Ground-state bootstrap of two planar rotors with chiral coupling

The angles φⱼ have period 2π, and nⱼ = −i ∂/∂φⱼ has no cut-off. H = n₁² + n₂² + V, with
  V = 3 sin(φ₁ − φ₂) − cos 3φ₁.
Bound the ground energy E₀ on both sides.

Bounds are rounded outwards (lower ones down, upper ones up). Gaps and growth factors come from the printed numbers.

The ground state is invariant under (φ₁, φ₂) → (−φ₁, −φ₂ + π). For an angle θ, write i[H, θ] = 2κm with [θ, m] = i, and V′ = i[m, V]. The stationarity of m sin tθ is the recursion 2κt⟨m cos tθ m⟩ = ⟨V′ sin tθ⟩ − ½κt³⟨cos tθ⟩. For instance, at t = 1:
  θ = 3φ₁: κ = 9, m = (1/3)n₁, V′ = cos(φ₁ − φ₂) + sin 3φ₁
    ⟨m cos θ m⟩ = (1 − 9⟨cos 3φ₁⟩ + ⟨sin(2φ₁ + φ₂)⟩ + ⟨sin(4φ₁ − φ₂)⟩ − ⟨cos 6φ₁⟩)/36
  θ = φ₁ − φ₂: κ = 2, m = 0.5n₁ − 0.5n₂, V′ = 3 cos(φ₁ − φ₂) + 1.5 sin 3φ₁
    ⟨m cos θ m⟩ = (−4⟨cos(φ₁ − φ₂)⟩ + 3⟨cos(2φ₁ + φ₂)⟩ + 6⟨sin(2φ₁ − 2φ₂)⟩ − 3⟨cos(4φ₁ − φ₂)⟩)/16

For a real periodic F, H is the local energy ε = (H exp F)/exp F plus a positive form in the operators ∂ⱼ − ∂ⱼF. Take
  F = −0.7 sin(φ₁ − φ₂) + 0.1 cos 3φ₁
  ∂₁F = −0.7 cos(φ₁ − φ₂) − 0.3 sin 3φ₁
  ∂₂F = 0.7 cos(φ₁ − φ₂)
  ε = −0.535 + 1.6 sin(φ₁ − φ₂) − 0.1 cos 3φ₁ − 0.21 sin(2φ₁ + φ₂) − 0.49 cos(2φ₁ − 2φ₂) − 0.21 sin(4φ₁ − φ₂) + 0.045 cos 6φ₁
A sum of squares proves ε ≥ −2.03, so E₀ ≥ −2.03. With more harmonics,
  F = −0.94 sin(φ₁ − φ₂) + 0.08 cos 3φ₁ + 0.06 sin(2φ₁ + φ₂) + 0.05 cos(2φ₁ − 2φ₂) + 0.01 sin(4φ₁ − φ₂)
  ε = −0.93225 + 0.9512 sin(φ₁ − φ₂) − 0.1766 cos 3φ₁ + 0.0694 sin(2φ₁ + φ₂) + 0.0324 cos(φ₁ + 2φ₂) − 0.006 sin 3φ₂ − 0.4878 cos(2φ₁ − 2φ₂) − 0.0496 sin(4φ₁ − φ₂) + 0.0246 cos 6φ₁ + 0.0288 sin(5φ₁ + φ₂) − 0.009 cos(4φ₁ + 2φ₂) − 0.188 sin(3φ₁ − 3φ₂) + 0.071 cos(5φ₁ − 2φ₂) + 0.0096 sin(7φ₁ − φ₂) + 0.01 cos(4φ₁ − 4φ₂) + 0.005 sin(6φ₁ − 3φ₂) − 0.00085 cos(8φ₁ − 2φ₂)
Now ε ≥ −1.7, so E₀ ≥ −1.7.

At level L, an operator O combines products of up to L of V's exponentials, and of up to L − 1 with one nⱼ. Every state has ⟨O†O⟩ ≥ 0, and the ground state is stationary and has ⟨O†[H, O]⟩ ≥ 0 too. The least and greatest ⟨H⟩ that they allow bound E₀, by exactly checked semidefinite duals. The gap is from the lower bound to the best trial energy, relative to the energy gained from V, −E₀ ≈ 1.48.

L | operators | lower, from ⟨O†O⟩ alone | lower | upper | gap | seconds
1 | 7 | −1.79 | −1.66 | none | 0.12 | 0.07
2 | 23 | −1.506 | −1.4842 | 2.21 | 0.0018 | 0.2
3 | 51 | −1.4863 | −1.4815263 | −0.37 | 2.8×10⁻⁶ | 1

Trial states give E₀ ≤ −0.99 (a product state) and E₀ ≤ −1.4815222 (all |nⱼ| ≤ 15). With constraints left out at level 2:

restriction | lower | distance from the best trial energy grows by
no exponential multiplies an nⱼ | −1.530 | ×18
only multiples of one term's angle | −1.4868 | ×2.0
⟨O†[H, O]⟩ ≥ 0 only at level 1, stationarity kept | −1.505 | ×8.8
no product of two exponentials | −1.515 | ×13
no new operator uses φ₁ − φ₂ | −1.64 | ×59

The constraints bound other means too. The last two columns are uncertified.

mean of | certified at level 2, with ⟨H⟩ ≤ the trial energy | an optimum of ⟨O†O⟩ ≥ 0 at level 1 | product state
sin(φ₁ − φ₂) | [−0.715, −0.696] | −0.72 | −0.63
cos 3φ₁ | [0.122, 0.137] | 0.28 | 0.23
n₁² | [0.395, 0.429] | 0.34 | 0.64
n₁n₂ | [−0.352, −0.324] | −0.21 | 0 within 10⁻⁴
n₂² | [0.338, 0.367] | 0.31 | 0.48

Second-order perturbation theory gives −2.306, which is provably too low. The harmonic approximation min V + ½Σω, with min V ≈ −4 and ω ≈ 2.05, 5.08, gives −0.435, which is provably too high.